SU(2) electrons at fillings 1/3, 4/5 and 5/3 of the n = 2 Landau level, in a square quantum well

Electrons with two degenerate flavours on the infinite plane are confined to the n = 2 Landau level, with ν particles per flux quantum. Lengths are in magnetic lengths ℓ, and energies in e²/ℓ. The heights z and z′ are averaged over the lowest subband of a well of width 1.5, with density ∝ sin²(πz/1.5). The pair potential is v(r) = ⟨1/√(r² + (z − z′)²)⟩, with transform v̂(k) = (2π/k)⟨exp(−k|z − z′|)⟩. The level's form factor is F = 1 − x + (1/8)x², with x = k². We bound ε, the least interaction energy per particle less the uniform mean field, over all flavour states, in this projected model.

Bounds are rounded outwards: lower ones and their terms down, and upper ones (the trial states' energies) up. Gaps and percentages come from the printed numbers.

The guiding centres Rⱼ have a structure factor s = ⟨|Σⱼ exp(ik·Rⱼ)|²⟩/N ≥ 0, averaged over angles and without the mean density's peak. Write x = k² and [f] = ∫s f exp(−x/2) dx. A particle has on average aₘ = 2ν − 2(−1)ᵐ + [Lₘ] ≥ 0 partners of relative angular momentum m, with Laguerre's Lₘ(x). Swapping a pair's flavours gives −(−1)ᵐ, so the SU(2) generators' structure factor, also nonnegative, has moments [Lₘ]′ = 3 − (3/2)aₘ for even m and −3 + (1/2)aₘ for odd m. Pairs of holes can't be negative in number either, so aₘ ≥ 12 − 12/ν for odd m and 4 − 4/ν for even m. With U = (1 − x + (1/8)x²)² v̂/(4π), ε = ε₀ + [U]/2, where ε₀ = −½∫U exp(−x/2) dx = −0.30753, rounded down. Since s ≥ 0, any W ≤ U has [W] ≤ [U], and any Y ≥ 0 has [Y] ≥ 0. A certificate is a W whose moment the constraints bound from below. Interval arithmetic proves each inequality for all x > 0.

ν = 1/3.
W = 0.039L₀ + 0.021L₂ + 0.01L₃ + 0.029L₄ + 0.007L₅ = 0.106 − 0.223x + 0.295x²/2 − 0.196x³/6 + 0.064x⁴/24 − 0.007x⁵/120 ≤ U

x | 0.5 | 1.2 | 2.4 | 4 | 6.2 | 9.6 | 14.3
U | 0.1622 | 0.0001 | 0.0976 | 0.1471 | 0.0166 | 0.6441 | 8.209
W | 0.0275 | −0.0003 | 0.0526 | 0.1063 | 0.0139 | 0.5503 | 8.183

So [W] = 0.144 − 0.212ν + 0.039a₀ + 0.021a₂ + 0.01a₃ + 0.029a₄ + 0.007a₅, and ε ≥ −0.30753 + 0.03666 = −0.27087.

ν = 4/5.
W = 0.018845L₀ + 0.01225L₂ + 0.01824L₄ + 0.00189L₅ = 0.051225 − 0.10691x + 0.14059x²/2 − 0.09186x³/6 + 0.02769x⁴/24 − 0.00189x⁵/120 ≤ U
Y = 0.00001L₀ ≥ 0

x | 0.5 | 1.2 | 2.5 | 4 | 7.1 | 9.5 | 15 | 26.6
U | 0.1622 | 0.0001 | 0.1060 | 0.1471 | 0.0039 | 0.5892 | 10.47 | 127
W | 0.0135 | 0.0001 | 0.0276 | 0.0477 | 0.0038 | 0.4320 | 9.041 | 127
Y | 0.00001 | 0.00001 | 0.00001 | 0.00001 | 0.00001 | 0.00001 | 0.00001 | 0.00001

So [W] − [Y]′ = 0.09486 − 0.10245ν + 0.01886a₀ + 0.01225a₂ + 0.01824a₄ + 0.00189a₅, and ε ≥ −0.30753 + 0.00645 = −0.30108.

ν = 5/3.
W = 0.03936L₀ + 0.021155L₂ + 0.00995L₃ + 0.02892L₄ + 0.00686L₅ = 0.106245 − 0.22214x + 0.293125x²/2 − 0.19423x³/6 + 0.06322x⁴/24 − 0.00686x⁵/120 ≤ U
Y = 0.00002L₀ + 0.00001L₂ = 0.00003 − 0.00002x + 0.00001x²/2 ≥ 0

x | 0.5 | 1.2 | 2.4 | 4 | 6.2 | 9.6 | 14.3
U | 0.1622 | 0.0001 | 0.0976 | 0.1471 | 0.0166 | 0.6441 | 8.209
W | 0.0279 | 0.0001 | 0.0526 | 0.1067 | 0.0164 | 0.5525 | 8.205
Y | 0.00002 | 0.00001 | 0.00001 | 0.00003 | 0.0001 | 0.0003 | 0.0008

So [W] − [Y]′ = 0.014866 + 0.03939(a₀ − 8/5) + 0.02117(a₂ − 8/5) + 0.00995(a₃ − 24/5) + 0.02892(a₄ − 8/5) + 0.00686(a₅ − 24/5), and ε ≥ −0.30753 + 0.00743 = −0.30010.

Upper bounds come from Hartree–Fock states with full flavours and one partly filled. Uniform occupation f of a flavour gives its particles fε₀.

State | ν = 1/3 | ν = 4/5 | ν = 5/3
uniform occupation | −0.1025 | −0.2460 | −0.2665
stripes | −0.2337 (period 6.2) | −0.2821 (period 6.2) | −0.2927 (period 6.2)
triangular Wigner crystal | −0.2230 | −0.2868 (of holes) | −0.2906 (of holes)
triangular crystal of 2-particle bubbles | −0.2432 | −0.2847 (of holes) | −0.2946 (of holes)
triangular crystal of 3-particle bubbles | −0.2373 | −0.2732 (of holes) | −0.2934 (of holes)
triangular crystal of 4-particle bubbles | −0.2150 | – | −0.2890 (of holes)

Optimized lower bounds follow, first from the pair constraints up to a given m, and last with one group of them left out.

Constraints | ν = 1/3 | ν = 4/5 | ν = 5/3 | Time
s ≥ 0 alone | −0.3076 | −0.3076 | −0.3076 | –
m ≤ 1 | −0.3076 | −0.3076 | −0.3076 | 0.1 s
m ≤ 3 | −0.3076 | −0.3076 | −0.3076 | 0.1 s
m ≤ 5 | −0.2703 | −0.3011 | −0.3001 | 0.1 s
m ≤ 7 | −0.2681 | −0.3003 | −0.2997 | 0.09 s
m ≤ 11 | −0.2681 | −0.3002 | −0.2997 | 0.1 s
m ≤ 15 | −0.2681 | −0.3002 | −0.2997 | 0.2 s
m ≤ 19 | −0.2680 | −0.3002 | −0.2997 | 0.3 s
m ≤ 19 without aₘ ≥ 0 | −0.3076 | −0.3076 | −0.2997 | –
m ≤ 19 without the flavour channel | −0.2680 | −0.3002 | −0.2997 | –
m ≤ 19 without hole pairs | – | – | −0.3076 | –

With gaps relative to the best trial energy:
At ν = 1/3, −0.2680 ≤ ε ≤ −0.2432 (10%); at maximal polarization, the pair constraints of the one partly filled flavour give ε ≥ −0.2675.
At ν = 4/5, −0.3002 ≤ ε ≤ −0.2868 (4.7%); at maximal polarization, the pair constraints of the one partly filled flavour give ε ≥ −0.2924.
At ν = 5/3, −0.2997 ≤ ε ≤ −0.2946 (1.7%); at maximal polarization, the pair constraints of the one partly filled flavour give ε ≥ −0.2996.

The first amplitudes at the relaxations' optima are uncertified, and 0 means under 0.0005.

m | 0 | 1 | 2 | 3 | 4 | 5 | 6 | 7
pseudopotential Vₘ | 0.457 | 0.352 | 0.344 | 0.306 | 0.300 | 0.253 | 0.224 | 0.203
ν = 1/3: aₘ with pair constraints | 0 | 1.24 | 0 | 0 | 0 | 0 | 0 | 0
in the best trial state | 0 | 1.04 | 0 | 0.38 | 0 | 1.08 | 0 | 1.63
ν = 4/5: aₘ with pair constraints | 0 | 3.22 | 0 | 2.93 | 0 | 0.79 | 4.23 | 0
in the best trial state | 0 | 3.00 | 0 | 3.04 | 0 | 3.18 | 0 | 3.35
ν = 5/3: aₘ with pair constraints | 1.60 | 5.05 | 1.60 | 4.80 | 1.60 | 4.80 | 1.60 | 4.80